The 0–0 Franck–Condon factor for ³¹P¹H⁻ → ³¹P¹H

In the photodetachment of ³¹P¹H⁻, each electronic state has a vibrational Hamiltonian H = −B d²/dρ² + V on ρ = r/rₑ > 0, where r is the bond length and z = 1 − 1/ρ. In cm⁻¹, for the reduced mass 0.97607 u, without rotation or electron spin:

³¹P¹H⁻ (²Π): rₑ = 1.44 Å, B = 8.329, V = 151300z² − 69000z³ − 149000z⁴ − 95000z⁵ + 720000z⁶, fitted to CCSD(T)/def2-TZVPPD energies from 1.16 to 2.02 Å.
³¹P¹H (³Σ⁻): rₑ = 1.425 Å, B = 8.505, V = 166100z² − 55000z³ − 175000z⁴ − 154000z⁵ + 780000z⁶, fitted to CCSD(T)/def2-TZVPP energies from 1.13 to 2.04 Å.

Outside those ranges each V is only made to keep a single well. These rounded numbers define the problem. Use energy bounds to enclose q, the squared overlap in r of the two exact ground states. All claims are about this model, not about experiment.

Bounds, including any figure marked "at least", are rounded outwards (lower ones down, upper ones up), with Eckart's ε − L and α rounded up, and β − L down. Percentages, ratios and ⟨V⟩ (as ε less the kinetic energy) come from the printed numbers, but ε − L for several functions does not.

If a trial state has energy ε, and L ≤ E₀ and ε < β ≤ E₁, then Eckart's inequality limits its angle α from the ground state: sin²α ≤ (ε − L)/(β − L), in radians. A better L is Temple's, ε − σ²/(β − ε), where σ² is the energy variance. Kratzer's potential D(z − η)² supplies a first L, and β, through its levels D(1 − η)²(1 − g/n²), with g = D/B and n = v + ½ + √(g + ¼).

For ³¹P¹H⁻, V ≥ 110940z² (g = 13320) gives L = 957, and V ≥ 111000z² − 12 gives β = 2819. The state ρ^134.35 exp(−133ρ) has kinetic energy 8.329·133²/267.7 = 550.361 and ⟨V⟩ ≈ 559.571, so ε ≤ 1109.932. Then sin²α ≤ 153/1862, and α ≤ 0.291. Its energy variance is 1541, so Temple's bound is L = 1109.029, which gives sin²α ≤ 0.903/1709 and α ≤ 0.0230. On a grid, uncertified, α = 0.0065.

For ³¹P¹H, V ≥ 123740(z − 0.0002)² − 0.1 (g = 14549) gives L = 1021, and V ≥ 123000z² gives β = 3013. The state ρ^139.26 exp(−138ρ) has kinetic energy 8.505·138²/277.52 = 583.631 and ⟨V⟩ ≈ 592.574, so ε ≤ 1176.205. Then sin²α ≤ 156/1992, and α ≤ 0.284. Its energy variance is 938.2, so Temple's bound is L = 1175.693, which gives sin²α ≤ 0.512/1837 and α ≤ 0.0167. On a grid, uncertified, α = 0.0049.

In r the trial states decay as exp(−92.36111r) and exp(−96.84211r), and peak at 1.4546 and 1.4380 Å. With I(n, k) = Γ(n)/kⁿ their overlap is

I(274.61, 189.20322)/√(I(269.7, 184.72222)·I(279.52, 193.68422)) ≈ 0.99530 ≈ cos 0.09695.

Angles between states obey the triangle inequality, so with Temple's bounds the exact states are 0.09695 ± 0.0397 apart, and 0.981 ≤ q ≤ 0.997. The table's later rows mix in neighbouring powers of ρ, equally on both sides, and θ is the angle between the two trial states.

functions | L from | ε − L of ³¹P¹H⁻ | α of ³¹P¹H⁻ | ε − L of ³¹P¹H | α of ³¹P¹H | θ | q | width/0.990700 | time
1 | Kratzer | 153 | 0.291 | 156 | 0.284 | 0.0969 | [0.61, 1.00] | 39% | –
1 | Temple | 0.903 | 0.0230 | 0.512 | 0.0167 | 0.09695 | [0.981, 0.997] | 1.6% | 5 ms
3 | Temple | 0.923 | 0.0233 | 0.525 | 0.0170 | 0.09698 | [0.981, 0.997] | 1.6% | 7 ms
5 | Temple | 0.00217 | 0.00113 | 0.00329 | 0.00134 | 0.096668 | [0.99020, 0.99116] | 0.097% | 10 ms
7 | Temple | 0.000230 | 0.000367 | 0.000161 | 0.000297 | 0.0966661 | [0.99055, 0.99082] | 0.027% | 20 ms
9 | Temple | 2.93×10⁻⁶ | 4.15×10⁻⁵ | 2.01×10⁻⁶ | 3.31×10⁻⁵ | 0.09666605 | [0.990670, 0.990700] | 0.0030% | 30 ms

Three functions gain almost nothing over one. From 1 to 9 functions the sum of Temple's two gaps shrinks 290000-fold, but that of the angles, which go as their square roots, only 530-fold. In the last row ³¹P¹H⁻ contributes 56% of the total. Harmonic states exp(−a(r − rₑ)²/2), with a₁ = 64.9977 and a₂ = 68.8205 Å⁻² and centres 0.015 Å apart, would give q = [2√(a₁a₂)/(a₁ + a₂)]·exp(−0.015²a₁a₂/(a₁ + a₂)) ≈ 0.99210, too high by at least 0.0014. Since q > ½, no other level of ³¹P¹H can take a larger share than v = 0. The nine functions put the zero-point energies in [1109.6849, 1109.6851] and [1176.0580, 1176.0581], so it changes by an amount in [66.37290, 66.37320] cm⁻¹.

Gaps and ratios use the printed bounds unless stated. Intermediate decimals and uncertified values are each rounded from full precision.